Ground state of 4 logarithmic charges on the interval (−1, 2) beside 3 fixed charges

4 classical unit charges move on the interval (−1, 2), with the pair energy −ln|x − x′|. Each also has the energy U(x) = −2 ln|x + 1| − ln|x| − (1/2) ln|x − 2|, from a charge 2 fixed at −1, a charge 1 fixed at 0 and a charge 1/2 fixed at 2. Find the lowest energy E₀, and how many charges lie on each side of 0.

Bounds, including the cost of any other n, are rounded outwards (lower ones down, upper ones up). Gaps come from the printed bounds.

With the order fixed, and the number n of charges left of 0, every term is convex, so the energy lies above its tangent plane and a stationary point is that sector's minimum. Following Stieltjes, let y = Π(x − x_i). The force on x_i from the other mobile charges is y″/(2y′), and must equal U′ = −2/(x + 1) − 1/x − (1/2)/(x − 2). So (x³ − x² − 2x)y″ + (7x² − 9x − 4)y′ vanishes at all 4 zeros of y, and is a multiple of y. The leading power fixes the factor as 40x + λ, with λ still free.

Moving 40xy to the left leaves a tridiagonal eigenvalue problem for λ:
1 ↦ −40x
x ↦ −33x² − 9x − 4
x² ↦ −24x³ − 20x² − 12x
x³ ↦ −13x⁴ − 33x³ − 24x²
x⁴ ↦ −48x⁴ − 40x³
The leading minors of λ minus this matrix, by the three-term recursion, are
λ
λ² + 9λ − 160
λ³ + 29λ² − 376λ − 3200
λ⁴ + 62λ³ + 5λ² − 20792λ − 13440
λ⁵ + 110λ⁴ + 2461λ³ − 35632λ² − 815936λ + 1018880

The last has 5 real roots. Each gives a y with a different n, as isolating its zeros in interval arithmetic shows, so every sector is covered. Σx and E use the unrounded zeros.
λ | Σx | zeros | n | E, at least
−69.98 | −1.691 | −0.779, −0.534, −0.286, −0.092 | 4 | 14.5093
−41.037 | 0.536 | −0.716, −0.415, −0.143, 1.809 | 3 | 4.5697
−17.339 | 2.359 | −0.626, −0.25, 1.358, 1.876 | 2 | −1.1849
1.192 | 3.784 | −0.488, 0.865, 1.505, 1.902 | 1 | −3.599822
17.165 | 5.013 | 0.456, 1.056, 1.583, 1.917 | 0 | −3.2189
Each sector attains its E, so −3.599822 ≤ E₀ ≤ −3.599821, with n = 1. Any other n costs at least 0.38 more. For n = 1, y ≈ x⁴ − 3.784x³ + 3.724x² + 0.3603x − 1.209.

Cluster bounds, for comparison. Averaging over all subsets of m charges, E is 12/(m(m − 1)) times the mean energy of a subset in the weaker field tU, with t = (m − 1)/3. The same equation gives a subset's minimum. The last column is the gap per pair, relative to the unit coupling.
m | t | best positions | minimum | factor | lower bound | gap
2 | 1/3 | 0.633, 1.864 | −1.01099 | 6 | −6.066 | 41%
3 | 2/3 | −0.479, 1.161, 1.874 | −2.15896 | 2 | −4.318 | 12%